Casimir bounds for a Heisenberg magnet on the infinite square bilayer with crossed bonds

Site i has spin sᵢ and spin vector Sᵢ (ħ = 1), for which its name also stands. Letters name the sites of a cell, subscripts give the cell's coordinates, and H is the sum of h over all translations. Enclose the ground-state energy per cell, e₀, for
  (a) h = a₀₀·a₁₀ + a₀₀·a₀₁ + b₀₀·b₁₀ + b₀₀·b₀₁ + a₀₀·b₁₀ + a₁₀·b₀₀ + a₀₀·b₀₁ + a₀₁·b₀₀ + 5a₀₀·b₀₀, with all spins 1/2
  (b) h = a₀₀·a₁₀ + a₀₀·a₀₁ + b₀₀·b₁₀ + b₀₀·b₀₁ + a₀₀·b₁₀ + a₁₀·b₀₀ + a₀₀·b₀₁ + a₀₁·b₀₀ + 2a₀₀·b₀₀, with all spins 5/2

(a) Giving each term its own lowest eigenvalue, e₀ ≥ −39/4. Larger blocks can do better, and the addition of angular momenta solves some of them. Translates of a term count as the same term.

If the spins of two groups of sites add up to p ≥ q, the scalar product of their spin vectors is at least −q(p + 1). Allowing stars (a site with some of its neighbours), write h as the sum of the left sides in
  4a₀₀·b₀₀ ≥ −4·(1/2)·(3/2) = −3
  (1/2)a₁₁·(a₁₀ + b₁₀ + a₀₁ + b₀₁ + b₁₁ + a₂₁ + b₂₁ + a₁₂ + b₁₂) ≥ −(1/2)·(1/2)·(11/2) = −11/8
  (1/2)b₁₁·(a₁₀ + b₁₀ + a₀₁ + b₀₁ + a₁₁ + a₂₁ + b₂₁ + a₁₂ + b₁₂) ≥ −11/8
The shared terms add up: 4 + 1/2 + 1/2 = 5 for a₀₀·b₀₀; (1/2)·2 = 1 for a₀₀·a₀₁, a₀₀·a₁₀, b₀₀·b₀₁, b₀₀·b₁₀; 1/2 + 1/2 = 1 for a₀₁·b₀₀, a₁₀·b₀₀, a₀₀·b₁₀, a₀₀·b₀₁. So e₀ ≥ −23/4 = −5.75.

Over all pairs of a group with total spin S, Σ Sᵢ·Sⱼ = [S(S+1) − Σ sᵢ(sᵢ+1)]/2. Allowing fully connected groups, write h as the sum of the left sides in
  a₀₀·b₀₀ ≥ −(1/2)·(3/2) = −3/4
  a₀₀·b₀₀ + a₀₀·a₁₀ + a₀₀·b₁₀ + b₀₀·a₁₀ + b₀₀·b₁₀ + a₁₀·b₁₀ ≥ (0 − 4·(3/4))/2 = −3/2
  a₀₀·b₀₀ + a₀₀·a₀₁ + a₀₀·b₀₁ + b₀₀·a₀₁ + b₀₀·b₀₁ + a₀₁·b₀₁ ≥ −3/2
Here 1 + 1·2 + 1·2 = 5 for a₀₀·b₀₀. So e₀ ≥ −15/4 = −3.75.

For an upper bound, take the state, repeated in every cell, with
  the singlet a₀₀·b₀₀ = −3/4
A bond between separate factors of the state gives ⟨Sᵢᶻ⟩⟨Sⱼᶻ⟩. This gives ⟨h⟩ = 5·(−3/4) = −15/4 = −3.75. The bounds meet, so e₀ = −15/4 = −3.75.

(b) Term by term, e₀ ≥ −175/2.

Allowing stars, write h as the sum of the left sides in
  a₀₀·b₀₀ ≥ −(5/2)·(7/2) = −35/4
  (1/2)a₁₁·(a₁₀ + b₁₀ + a₀₁ + b₀₁ + b₁₁ + a₂₁ + b₂₁ + a₁₂ + b₁₂) ≥ −(1/2)·(5/2)·(47/2) = −235/8
  (1/2)b₁₁·(a₁₀ + b₁₀ + a₀₁ + b₀₁ + a₁₁ + a₂₁ + b₂₁ + a₁₂ + b₁₂) ≥ −235/8
Here 1 + 1/2 + 1/2 = 2 for a₀₀·b₀₀; (1/2)·2 = 1 for a₀₀·a₀₁, a₀₀·a₁₀, b₀₀·b₀₁, b₀₀·b₁₀; 1/2 + 1/2 = 1 for a₀₁·b₀₀, a₁₀·b₀₀, a₀₀·b₁₀, a₀₀·b₀₁. So e₀ ≥ −135/2 = −67.5.

Allowing fully connected groups, write h as the sum of the left sides in
  (1/4)a₁₁·(a₁₀ + b₁₀ + a₀₁ + b₀₁ + a₂₁ + b₂₁ + a₁₂ + b₁₂) ≥ −(1/4)·(5/2)·21 = −105/8
  (1/4)b₁₁·(a₁₀ + b₁₀ + a₀₁ + b₀₁ + a₂₁ + b₂₁ + a₁₂ + b₁₂) ≥ −105/8
  (1/2)[a₀₀·b₀₀ + a₀₀·a₁₀ + a₀₀·b₁₀ + b₀₀·a₁₀ + b₀₀·b₁₀ + a₁₀·b₁₀] ≥ (1/2)(0 − 4·(35/4))/2 = −35/4
  (1/2)[a₀₀·b₀₀ + a₀₀·a₀₁ + a₀₀·b₀₁ + b₀₀·a₀₁ + b₀₀·b₀₁ + a₀₁·b₀₁] ≥ −35/4
Here (1/4)·2 + 1/2 = 1 for a₀₀·a₀₁, a₀₀·a₁₀, b₀₀·b₀₁, b₀₀·b₁₀; 1/4 + 1/4 + 1/2 = 1 for a₀₁·b₀₀, a₁₀·b₀₀, a₀₀·b₁₀, a₀₀·b₀₁; (1/2)·2 + (1/2)·2 = 2 for a₀₀·b₀₀. So e₀ ≥ −175/4 = −43.75. Allowing bipartite blocks (two groups with every bond between them) gains nothing.

For an upper bound, take the state, repeated under the translations (x, y) with x + y even, with
  a₀₀ᶻ = b₀₀ᶻ = 5/2, a₁₀ᶻ = b₁₀ᶻ = −5/2
Two cells give e₀ ≤ [(5/2)·(−5/2) + (5/2)·(−5/2) + (5/2)·(−5/2) + (5/2)·(−5/2) + (5/2)·(−5/2) + (5/2)·(−5/2) + (5/2)·(−5/2) + (5/2)·(−5/2) + 2·(5/2)·(5/2) + (−5/2)·(5/2) + (−5/2)·(5/2) + (−5/2)·(5/2) + (−5/2)·(5/2) + (−5/2)·(5/2) + (−5/2)·(5/2) + (−5/2)·(5/2) + (−5/2)·(5/2) + 2·(−5/2)·(−5/2)]/2 = −75/2 = −37.5.

Hence −43.75 ≤ e₀ ≤ −37.5, a gap of 17% of the trial energy's depth below the spectrum's mean (at 0).